Random isotopes in a harmonic Lieb lattice: the zero-point energy

Atoms of mass 1 on the infinite Lieb lattice (A sites at the corners of squares and B sites on their edges) have one displacement x each. An A site (1/3 of all) has 4 neighbours, and a B site has 2 neighbours. A bond costs ½K(x_i − x_j)², with K = 1, and each site has a tether ½x². Independently, with probability 1/3, each B atom has its mass multiplied by 9.
Bound the quantum ground-state energy per atom, e, with ħ = 1.

Bounds and ranges, including those in percent, are rounded outwards (lower ends down, upper ends up). Gaps and other percentages come from the printed bounds.

Let ξ = 1 or 1/9 be the factor on a B atom's inverse mass, so that ξ_k = ⟨ξᵏ⟩ = 19/27, 163/243, 1459/2187, 13123/19683. With D the force-constant matrix in mass-weighted coordinates, e = ½ tr √D per atom. This is 0.925480 to 0.925481 if every ξ = 1, and 0.553684 to 0.553685 if every ξ = 1/9. It is jointly concave in the ξ's and, as a trace norm, jointly convex in their square roots. By Jensen's inequality, the uniform crystal with ξ = 19/27 gives e ≤ 0.8349, and that with ξ = 49/81 = ⟨√ξ⟩² gives e ≥ 0.8006. With Φ the force constants, D has the spectrum of D′ = √Φ M⁻¹ √Φ, which is linear in the ξ's. Raising one ξ lowers D′^(−1/2), and with it the slope of e in any other, so e is also concave in the probability. Two pure domains thus give e ≥ 2/3 × 0.925480 + 1/3 × 0.553684 ≥ 0.8015.

At most μ₀ = 1 mode per atom can have ω > 0. The moments μ_k = tr Dᵏ per atom are sums over closed walks on the atoms. Staying has the weight 5/m on A and 3/m on B, and stepping along a bond −K/m. Using one B atom j times brings a factor ξ_j:
μ₁ = 5/3 + 2ξ₁ = 83/27
μ₂ = 25/3 + (8/3)ξ₁ + 6ξ₂ = 1153/81
μ₃ = 125/3 + 20ξ₁ + 12ξ₂ + 18ξ₃ = 18419/243
μ₄ = 625/3 + (400/3)ξ₁ + (256/3)ξ₂ + 8ξ₁² + 48ξ₃ + 54ξ₄ = 104827/243

Now 2e sums ω over the modes, and μ_k sums ω²ᵏ. By Hölder's inequality, e ≤ ½√(μ₀μ₁) ≤ 0.8767 and e ≥ ½√(μ₁³/μ₂) ≥ 0.7142. Polynomials that are nonnegative for ω ≥ 0 and have no odd power beyond ω, summed over the modes, do better:
(ω − 1)²(ω − 2.5)²(ω² + 7ω + 14.75) = ω⁶ − 17ω⁴ + 138.1875ω² − 214.375ω + 92.1875 ≥ 0, so 428.75e ≤ 92.1875μ₀ + 138.1875μ₁ − 17μ₂ + μ₃, or e ≤ 0.8182.
ω(ω − 1.5)²(ω − 2.5)²(316ω³ + 2528ω² + 7201ω + 7680) = 316ω⁸ − 5597ω⁶ + 36387.25ω⁴ − 129135.9375ω² + 108000ω ≥ 0, so 216000e ≥ 129135.9375μ₁ − 36387.25μ₂ + 5597μ₃ − 316μ₄, or e ≥ 0.7728.

Such polynomials with n double roots need the moments up to μ_2n, and the best roots are Gauss nodes. The moments are exact, from an expansion in the fluctuations of ξ with the listed number of terms.
n | μ_2n/μ_(2n−1) | terms | e ≥ | e ≤ | gap/upper bound | seconds from n − 1 to n
2 | 5.69 | 84 | 0.773 | 0.817 | 5.4% | 0.002
3 | 6.00 | 273 | 0.7844 | 0.8048 | 2.5% | 0.003
4 | 6.13 | 835 | 0.7943 | 0.8024 | 1.0% | 0.004
5 | 6.20 | 2326 | 0.79938 | 0.80176 | 0.30% | 0.007
6 | 6.26 | 6360 | 0.80120 | 0.80170 | 0.062% | 0.02
8 | 6.35 | 45579 | 0.801552 | 0.801664 | 0.014% | 0.09
10 | 6.43 | 312208 | 0.801618 | 0.801653 | 0.0044% | 0.5
11 | 6.45 | 806664 | 0.801644 | 0.801653 | 0.0011% | 2
In all, 0.801644 ≤ e ≤ 0.801653.

The random mixture lies 0.011% to 0.014% above two pure domains, so zero-point motion strictly favours demixing. At other probabilities, with n = 11:
probability | μ₁ | μ₂ | e ≥ | e ≤ | excess over domains
0.1 | 157/45 | 2183/135 | 0.888340 | 0.888344 | 0.004% to 0.005%
0.25 | 29/9 | 403/27 | 0.832611 | 0.832620 | 0.009% to 0.011%
0.5 | 25/9 | 347/27 | 0.739691 | 0.739699 | 0.014% to 0.016%
0.75 | 7/3 | 97/9 | 0.646710 | 0.646720 | 0.011% to 0.014%
0.9 | 31/15 | 143/15 | 0.590895 | 0.590905 | 0.005% to 0.008%